Forces and potentials from energy bounds for ¹A₁′ and ³E′ in Li₃He⁹⁺ (centred triangle, R = 1 bohr)

Two electrons move in the continuum around fixed nuclei: Li(1), Li(2) and Li(3) form an equilateral triangle, at a distance R from He at its centre, where R = 1. In atomic units Ĥ = h₁ + h₂ + 1/r₁₂, with h = −∇²/2 − 2/r_He − 3/r_Li(1) − 3/r_Li(2) − 3/r_Li(3). Energies omit the nuclear repulsion, 3·6/1 + 3·9/1.7321 ≈ 33.588. The point group is D3h, with He at (0, 0, 0), Li(1) at (1.00, 0, 0), Li(2) at (−0.50, 0.87, 0) and Li(3) at (−0.50, −0.87, 0). In each of the sectors ¹A₁′ (totally symmetric) and ³E′ (transforming like x), the levels are E₀ ≤ E₁ ≤ …, with each multiplet counted once. What does an enclosure of E₀ prove about the exact state?

Bounds are rounded outwards (lower ones and ρ down, upper ones up), and the factor 2λ + 2c − s is rounded up. Relative widths come from the printed numbers.

Certified lower bounds on the levels of h include −11.327 (1a₁′), −9.874 (1e′), −7.948 (2a₁′) and −6.076 (2e′). Their sums bound the levels of Ĥ, as the repulsion is positive. Bazley's projection, 1/r₁₂ ≥ (Q r₁₂ Q)⁻¹ with Q spanned by the pairs of 36 orbitals, restores part of it:

sector | some low configurations without repulsion | Bazley's E₀ ≥ | Bazley's E₁ ≥
¹A₁′ | (1a₁′)² −22.654, (1e′)² −19.748, 1a₁′ 2a₁′ −19.275 | −21.535 | −18.613
³E′ | 1a₁′ 1e′ −21.201, 1e′ 2a₁′ −17.822, 1a₁′ 2e′ −17.403 | −20.446 | −17.060

A normalized ψ of K correlated Gaussians has λ = ⟨Ĥ⟩ and r = (Ĥ − λ)ψ. Even with half its kinetic energy, h is certified to stay above −17.7. So with T the electrons' kinetic energy and any s > 0, Ĥ + c ≥ (T + s)/2 for c = 35.4 + s/2. Given ρ ≤ E₁ and μ ≥ ⟨r|(Ĥ + c)⁻¹|r⟩, the weighted Temple inequality bounds λ − E₀ by ε = μ(ρ + c)/(ρ − λ). Where Bazley's bound on E₀ is closer, ε is the distance to that. The part χ of ψ orthogonal to the exact state lies above ρ and has ⟨χ|Ĥ − E₀|χ⟩ ≤ ε, so ‖χ‖² ≤ b = ε/(ρ − λ) and ⟨χ|T|χ⟩ ≤ τ = 2ε + (2λ + 2c − s)b. By hydrogen's inequality ⟨χ|1/r|χ⟩ ≤ ‖χ‖‖∇χ‖, its 1/r₁₂ is at most √(bτ), and its Σ1/r over both electrons twice that. For an operator A ≥ 0, √⟨A⟩ obeys the triangle inequality, so the exact mean lies between the two values (√⟨ψ|A|ψ⟩ ± √⟨χ|A|χ⟩)², once the larger is divided by 1 − b. Each step is rounded outwards, with μ covering the rounding of λ, and each ± has one more unit in its last digit for the rounding of the root before it. Each Σ1/r is averaged over equivalent centres.

¹A₁′ has ρ = −18.613, s = 5 and c = 37.9. Some smaller bases give:

K | λ | μ | ε | b | τ | √(T in ψ) ± √τ | exact T
16 | −21.471 | 0.0196 | 0.064 | 0.0224 | 0.753 | 2.502 ± 0.869 | [2.6, 11.7]
32 | −21.4785 | 0.00329 | 0.0222 | 0.00775 | 0.261 | 2.507 ± 0.512 | [3.9, 9.2]
64 | −21.47969 | 0.000303 | 0.00204 | 0.000712 | 0.0240 | 2.507 ± 0.156 | [5.5, 7.1]

At K = 128 (61 s), λ = −21.479796 and μ = 2.62×10⁻⁵. Rounding up, ε = 0.000177, b = 0.000177/2.866796 = 6.18×10⁻⁵, τ = 2·0.000177 + 27.85·6.18×10⁻⁵ = 0.00208 and √(bτ) = 0.000359.

A | mean in ψ | its root ± √(bound in χ) | exact mean | relative width
T | 6.28617 | 2.5072 ± 0.0458 | [6.05, 6.52] | 7.5%
1/r₁₂ | 1.06919 | 1.0340 ± 0.0191 | [1.030, 1.110] | 7.5%
Σ1/r_He | 3.52139 | 1.8765 ± 0.0269 | [3.42, 3.63] | 6.0%
Σ1/r_Li(1) | 2.42137 | 1.5561 ± 0.0269 | [2.33, 2.51] | 7.4%

³E′ has ρ = −17.06, s = 10 and c = 40.4. Some smaller bases give:

K | λ | μ | ε | b | τ | √(T in ψ) ± √τ | exact T
16 | −20.419 | 0.0236 | 0.027 | 0.00804 | 0.295 | 2.897 ± 0.545 | [5.5, 12.0]
32 | −20.4286 | 0.00435 | 0.0174 | 0.00517 | 0.190 | 2.899 ± 0.437 | [6.0, 11.2]
64 | −20.43030 | 0.000421 | 0.00292 | 0.000867 | 0.0318 | 2.900 ± 0.180 | [7.3, 9.5]

At K = 128 (61 s), λ = −20.430452 and μ = 4.91×10⁻⁵. Rounding up, ε = 0.000341, b = 0.000341/3.370452 = 0.000102, τ = 2·0.000341 + 29.94·0.000102 = 0.00374 and √(bτ) = 0.000618.

A | mean in ψ | its root ± √(bound in χ) | exact mean | relative width
T | 8.40961 | 2.8999 ± 0.0613 | [8.05, 8.77] | 8.6%
1/r₁₂ | 0.74766 | 0.8647 ± 0.0250 | [0.705, 0.792] | 12%
Σ1/r_He | 2.86231 | 1.6918 ± 0.0353 | [2.74, 2.99] | 8.7%
Σ1/r_Li(1) | 2.65146 | 1.6283 ± 0.0353 | [2.53, 2.77] | 9.1%

The total energy E is E₀ ∈ [λ − ε, λ] plus the centres' own [33.5884, 33.5885]. The virial theorem gives the force on a uniform stretch, −R dE/dR = E + ⟨T⟩:

state | E | E + ⟨T⟩ | dE/dR | the frame tends to
¹A₁′ | [12.1084, 12.1088] | [18.1584, 18.6288] | [−18.63, −18.15] | expand
³E′ | [13.1576, 13.1581] | [21.2076, 21.9281] | [−21.93, −21.20] | expand

The exact means are ordered as follows.
T: ¹A₁′ < ³E′
1/r₁₂: ³E′ < ¹A₁′
Σ1/r_He: ³E′ < ¹A₁′
Σ1/r_Li(1): ¹A₁′ < ³E′